Bounds on the charge gap of a 10-site piece of the triangular lattice in the Hubbard model

The sites, with one orbital each, lie on a triangular grid:

   1   2
 3   4   5   6
       7   8   9
            10

The 17 nearest-neighbour bonds are 1–2, 3–4–5–6, 7–8–9–10, 1–3, 1–4, 2–4, 2–5, 4–7, 5–7, 5–8, 6–8, 6–9 and 8–10. The Hamiltonian is H = −t Σ hᵢⱼ + U Σ nᵢ↑nᵢ↓, where hᵢⱼ = Σσ (c†ᵢσ cⱼσ + h.c.) hops along a bond. Here t = 1 and U = 2, so energies are in units of t.

E(N) is the lowest energy of this finite lattice model with N electrons and any spin. We bound Δ = E(11) + E(9) − 2E(10).

Bounds are rounded outwards (lower ones down, upper ones up). Differences and percentages come from the printed numbers.

The one-electron levels are −3.7321, −2.5616, −1, −0.2679, 0, 1 (twice), 1.5616 and 2 (twice), so 10 free electrons close a shell below a gap of 1.0000.

energy | N = 9 | N = 10 | N = 11 | second difference
free electrons | −15.1232 | −15.1232 | −14.1232 | 1.0000
least interaction energy | 0 | 0 | 2 | 2
best determinant found (upper bounds) | −11.162 | −9.894 | −8.155 | 0.471
Lanczos vector (upper bounds) | −11.618 | −10.414 | −8.658 | 0.552

The Lanczos vectors have spins 1/2, 0 and 1/2. To prove Δ > 0, lower bounds on E(9) and E(11) must add up to more than 2×(−10.414) = −20.828. For each N we minimize ⟨H⟩ over moments for which ⟨A†B⟩ is a positive semidefinite matrix and ⟨A†(Σnᵢ − N)⟩ = 0, averaging over the symmetry (1↔9, 2↔6, 3↔10, 4↔8), and verify the dual solution in interval arithmetic. For N = 9 and 11 every multiplet has a member with total Sᶻ = ½, so that is fixed too. Rung 0 draws A and B from 1, cᵢσ, nᵢ, nᵢ↑nᵢ↓, cᵢ↑cᵢ↓ and the spins Sᵢ, and each later rung adds a family, all together with adjoints, spin-rotated images and i ↔ j.

rung | added | most moments | seconds | E(9) ≥ | E(10) ≥ | E(11) ≥ | Δ ≥ | Δ ≤
0 | – | 331 | 0.2 | −15.080 | −14.358 | −12.073 | −6.325 | 8.440
1 | nᵢ↓cᵢ↑ on the 10 sites | 473 | 0.2 | −12.248 | −11.161 | −9.328 | −0.748 | 2.046
2 | Sᶻᵢcⱼ↑ + S⁻ᵢcⱼ↓ on the 17 bonds | 1554 | 3.4 | −11.888 | −10.658 | −8.932 | 0.008 | 1.040
3 | Sᶻᵢcₖ↑ + S⁻ᵢcₖ↓ on the 16 pairs i, k two bonds apart | 3461 | 30 | −11.750 | −10.532 | −8.812 | 0.266 | 0.788

Rung 2 is the first to prove Δ > 0. By the last, 10 electrons are favoured over both 9 and 11 for every chemical potential between −10.414 + 11.750 = 1.336 and −8.812 + 10.414 = 1.602. The last brackets on the three energies are 0.132, 0.118 and 0.154 wide, which makes that on Δ 0.522 wide, or 95% of the trial states' |Δ|.

Rung 2 gives these bounds when it is told less about the sector.

rung 2 with | E(9) ≥ | E(10) ≥ | E(11) ≥ | Δ ≥ | Δ ≤
no condition on Sᶻ | −11.978 | −10.658 | −8.970 | −0.120 | 1.040
only ⟨Σnᵢ⟩ = N | −11.978 | −10.658 | −8.970 | −0.120 | 1.040

These are some of the last rung's uncertified moments, with the symmetry-averaged trial states' in brackets.

moment | N = 9 | N = 10 | N = 11
⟨n₁⟩ | 0.834 (0.823) | 0.887 (0.872) | 1.068 (1.063)
⟨n₂⟩ | 0.997 (1.005) | 1.176 (1.200) | 1.212 (1.231)
⟨n₃⟩ | 0.957 (0.949) | 1.125 (1.139) | 1.167 (1.172)
⟨n₄⟩ | 0.757 (0.751) | 0.799 (0.783) | 0.998 (1.000)
⟨n₅⟩ | 0.885 (0.893) | 0.949 (0.933) | 0.976 (0.946)
⟨n₇⟩ | 1.025 (1.051) | 1.076 (1.079) | 1.134 (1.123)
Σ⟨nᵢ↑nᵢ↓⟩ | 1.372 (1.488) | 1.913 (2.049) | 2.309 (2.447)

Around other electron numbers, rung 2 gives:

N | E(N) ≥ | E(N) ≤ | Δ ≥ | trial Δ | Δ ≤
6 | −13.134 | −13.037 | – | – | –
7 | −13.047 | −12.866 | −0.146 | 0.240 | 0.602
8 | −12.744 | −12.455 | −0.025 | 0.426 | 1.004
9 | −11.888 | −11.618 | −0.166 | 0.367 | 0.907
10 | −10.658 | −10.414 | 0.008 | 0.552 | 1.040
11 | −8.932 | −8.658 | −0.297 | 0.327 | 0.875
12 | −6.955 | −6.575 | −0.319 | 0.270 | 1.030
13 | −4.537 | −4.222 | −0.390 | 0.175 | 0.805
14 | −1.879 | −1.694 | – | – | –